The best order of 4 unequal ions on a ring

4 classical particles move on a circle of radius 1: 1 of kind A (charge q = 2), 1 of kind B (charge q = 3), 1 of kind C (charge q = 4) and 1 of kind D (charge q = 6). A pair at chord distance r adds qq′/r. Find the order in the ground state, and enclose its energy E₀.

Bounds, including the cost of other orders, are rounded outwards (lower ones down, upper ones up), and the closest rival's energy down and its slack up. Percentages come from the printed bounds.

Clusters first. Each pair is best off diametrically opposite, which gives AB 1 × 3, AC 1 × 4, AD 1 × 6, BC 1 × 6, BD 1 × 9, CD 1 × 12. So E₀ ≥ 40. The sum of a triple's three such pair energies has the minimum (certified as below) ABC 14.893 (×1), ABD 20.409 (×1), ACD 24.912 (×1), BCD 30.938 (×1). Each pair lies in 2 triples, and dividing the total by 2 gives E₀ ≥ 45.57.

In a fixed cyclic order a pair's angle θ stays between 0 and 2π, and with r = 2 sin(θ/2) its energy has a second derivative of at least (1/8)qq′. Under shifts δ with Σqδ = 0, the pairs' Taylor terms ½ × (1/8)qq′(δ − δ′)² add up to (15/16)Σqδ², as Σq = 15. So trial angles with net torques G (per radian) bound their whole order by E ≥ E_trial − Σ (4/15)G²/q. Take ACBD at 0, 78, 166, 269 degrees. For each later particle, a row gives the distance, the pair energy and the torque on that particle, each calculated from the angles.
A₁ | 1.259, 6.3561, 3.925 | 1.985, 3.0225, 0.186 | 1.427, 8.4122, −4.133
C₂ | 1.389, 8.6373, 4.472 | 1.991, 12.0555, −0.58
B₃ | 1.565, 11.5, 4.574
particle | G | slack
A₁ | 0.022 | 6.5×10⁻⁵
C₂ | 0.033 | 7.3×10⁻⁵
B₃ | 0.084 | 0.00063
D₄ | −0.139 | 0.00086
The rows' pair energies sum to 17.7908 + 20.6928 + 11.5. The minimum for ACBD is therefore in [49.9819, 49.9837].

trial for ACBD | lower | upper | gap/E₀
equal spacing | 49.3 | 50.4 | 2.2%
equilibrium rounded to 5° | 49.914 | 50.006 | 0.18%
equilibrium rounded to 1° | 49.9819 | 49.9837 | 0.0036%
equilibrium rounded to 0.1° | 49.9829486 | 49.9829561 | 1.5×10⁻⁵%
Measured from the final upper bound, the cluster bounds leave 20% and 8.8%.

The closest rival, ABCD, taken at 0, 70, 158, 269, has the torques 0.0024, 0.0262, −0.1356, 0.1069, so it can't go below its energy less its slack, 50.0407 − 0.0018 = 50.0389. Certifying all 3 orders (up to rotation and reflection) at their equilibria, in interval arithmetic, took under 0.01 s.
rank | order | spacings, each to the nearest degree | E, at least
1 | ACBD | 78, 88, 102, 91 | 49.9829539
2 | ABCD | 70, 88, 112, 91 | 50.0400
3 | ABDC | 70, 102, 111, 77 | 50.0692
The first equilibrium's energy is at most 49.9829540. So 49.9829539 ≤ E₀ ≤ 49.9829540, and the ground state is ACBD. Any inequivalent order costs at least 0.057 more, about 0.11% of E₀.